The ground-state spin of spins 1/2 and 1 on a 10-site fragment of the triangular lattice

Sites 1, 2, 4, 5, 8, 9, 10 have spin s = 1; sites 3, 6, 7 have spin s = 1/2. H = Σ J Sᵢ·Sⱼ over 14 bonds:
J = 3 on 1–2, 2–3, 2–6, 3–4, 4–5, 4–7, 6–8, 7–8, 8–9, 8–10, 9–10
J = 2 on 3–6, 3–7, 6–7
Without diagonalizing, which total spin from 1/2 to 17/2 has the least energy E(S)? M is the total Sᶻ.

Bounds are rounded outwards (lower ones down, upper ones up). Differences and the percentage come from the printed bounds.

Lieb–Mattis fails on the loop 2–3–6–2, with its 3 antiferromagnetic bonds. A best collinear state turns 2, 4, 8 down and frustrates 3–6, 3–7, 6–7, 9–10, for an energy −25.5 + 2×4.5 = −16.5 and |M| = 5/2. Others tie with it at |M| = 1/2.

S(A) sums the spins on the sites A, and a ⊗ b → c gives the sizes of two spins and of their sum. In a coupled state Sᵢ acts as gᵢS(A) (projection theorem), with g = 1 at first. Joining A to B adds the energy K times the product S(A)·S(B), where K = Σ J gᵢgⱼ over the bonds between them:
  Align S(1,6) to 3/2: g = 1/3 for s = 1/2 and 2/3 for s = 1.
  Align S(3,5) to 3/2: g = 1/3 for s = 1/2 and 2/3 for s = 1.
  S₉ with S₁₀, 1 ⊗ 1 → 1: product (2 − 2 − 2)/2 = −1, K = 3, energy −3; g scales by 1/2 and 1/2.
  S₇ with S(9,10), 1/2 ⊗ 1 → 3/2: product (3.75 − 0.75 − 2)/2 = 0.5, K = 0, energy 0; g scales by (0.75 + 0.5)/3.75 = 1/3 and 2/3.
  S(1,6) with S₂, 3/2 ⊗ 1 → 1/2: product (0.75 − 3.75 − 2)/2 = −2.5, K = 3×(2/3) + 3×(1/3) = 3, energy −7.5; g scales by (3.75 − 2.5)/0.75 = 5/3 and −2/3.
  S(3,5) with S₄, 3/2 ⊗ 1 → 1/2: product (0.75 − 3.75 − 2)/2 = −2.5, K = 3×(1/3) + 3×(2/3) = 3, energy −7.5; g scales by (3.75 − 2.5)/0.75 = 5/3 and −2/3.
  S(1,2,6) with S(7,9,10), 1/2 ⊗ 3/2 → 2: product (6 − 0.75 − 3.75)/2 = 0.75, K = 2×(1/3)×(5/9) = 10/27, energy 5/18; g scales by (0.75 + 0.75)/6 = 1/4 and 3/4.
  S(1,2,6,7,9,10) with S₈, 2 ⊗ 1 → 1: product (2 − 6 − 2)/2 = −3, K = 3×(5/36) + 3×3×(1/4) = 8/3, energy −8; g scales by (6 − 3)/2 = 3/2 and −1/2.
  S(1,2,6…10) with S(3,4,5), 1 ⊗ 1/2 → 3/2: product (3.75 − 2 − 0.75)/2 = 0.5, K = 3×(−1/4)×(5/9) + 2×(5/24)×(5/9) + 2×(3/8)×(5/9) + 3×(−2/3)×(3/8) = −14/27, energy −7/27.
So min E ≤ −3 − 2×7.5 + 5/18 − 8 − 7/27 = −1403/54, with S = 3/2. A matrix-product state certifies E(3/2) ≤ −27.712. Any sector with a lower bound above that is out.

Split H − 5.8M into solvable pieces, whose minima add up to a lower bound. M′ is a piece's own M:
  0.4 S₁·S₂ − 0.5M′ is least at 1 ⊗ 1 → 1: 0.4×(−1) − 0.5×1 = −0.9; likewise S₄·S₅
  S₉·S₁₀ − 2M′ is least at 1 ⊗ 1 → 1: −1 − 2×1 = −3
  S₂·S(1,3) − 1.5M′ is least at 1 ⊗ 3/2 → 1/2: −2.5 − 1.5×(1/2) = −3.25; likewise S₄·S(3,5)
  1.6 S₂·S(1,6) − 2.4M′ is least at 1 ⊗ 3/2 → 1/2: 1.6×(−2.5) − 2.4×(1/2) = −5.2; likewise S₄·S(5,7)
  0.6 S₃·S(2,4,6,7) is least at 1/2 ⊗ 3 → 5/2: 0.6×(−2) = −1.2
  S₈·S(6,7,9,10) is least at 1 ⊗ 3 → 2: −4
  0.7 S(2,3,6)² − 1.4M′ is least at spin 0: 0.7×0 − 1.4×0 = 0; likewise S(3,4,7)²
  S(6,7,8)² − 2M′ is least at spin 0: 0 − 2×0 = 0
  S(8,9,10)² − 3.8M′ is least at spin 1: 2 − 3.8×1 = −1.8
Bonds in several pieces get their full J: 1.6 + 1 + 0.4 = 3 on 1–2; 1.4 + 1 + 0.6 = 3 on 2–3; 1.6 + 1.4 = 3 on 2–6; 1.4 + 0.6 = 2 on 3–6; 2 + 1 = 3 on 6–8, 8–9, 9–10 (and bonds equivalent by symmetry). The pieces' fields total 2.4 + 1.5 + 0.5 = 4.4 on 1, 5; 2.4 + 1.5 + 1.4 + 0.5 = 5.8 on 2, 4; 2×1.5 + 2×1.4 = 5.8 on 3; 2.4 + 2 + 1.4 = 5.8 on 6, 7; 3.8 + 2 = 5.8 on 8, 9, 10. The field missing on single spins costs at most 2×1.4×1 = 2.8. Subtract the squares' s(s+1) terms, 14.4. The sum is −2×0.9 − 3 − 2×3.25 − 2×5.2 − 1.2 − 4 − 1.8 − 2.8 − 14.4 = −45.9, so at M = S, E(S) ≥ −45.9 + 5.8S. That reaches −27.712 at S ≈ 3.14, and excludes S ≥ 7/2.

A moment bound minimizes ⟨H⟩ requiring only ⟨O†O⟩ ≥ 0 for spin polynomials O of a given degree (at degree 3, scalars and vectors on connected sites), and that S² acts as S(S+1) in the moments used. Optimality adds two facts about a sector's lowest state: ⟨[H, Sᵢ·Sⱼ×Sₖ]⟩ = 0, and ⟨[O, [H, O]]⟩ ≥ 0 for O = Σ c Sᵢ·Sⱼ. Certified bounds on E(S) (costs are for S = 3/2):
S | multiplets | degree 1 (22 moments, <0.1 s) ≥ | degree 2 (358, 0.2 s) ≥ | + optimality (358, 0.4 s) ≥ | + degree 3 (857, 0.9 s) ≥ | trial ≤
1/2 | 450 | −36.448 | −27.915 | −27.804 | −27.174 | −27.111
3/2 | 708 | −38.003 | −28.011 | −27.884 | −27.742 | −27.712
5/2 | 707 | −38.352 | −25.389 | −25.234 | −24.872 | −24.811
The spins not listed are already excluded.

Degree 1 removes none; degree 2 removes S = 5/2; optimality removes none; degree 3 removes S = 1/2. E(3/2) is enclosed to 0.03 (0.11% of 27.712). So the ground state has S = 3/2, and not the collinear 1/2 or 5/2. The lowest level of another spin lies between −27.174 + 27.712 = 0.538 and −27.111 + 27.742 = 0.631 higher.

Uncertified mean ⟨Sᶻᵢ⟩ at M = S = 3/2 in the last relaxation (trial state in brackets): 0.67 (0.67) on {1,5}, −0.48 (−0.48) on {2,4}, 0.32 (0.32) on {3}, 0.32 (0.32) on {6,7}, −0.48 (−0.48) on {8}, 0.33 (0.33) on {9,10}. Over all sites they add up to M, apart from rounding.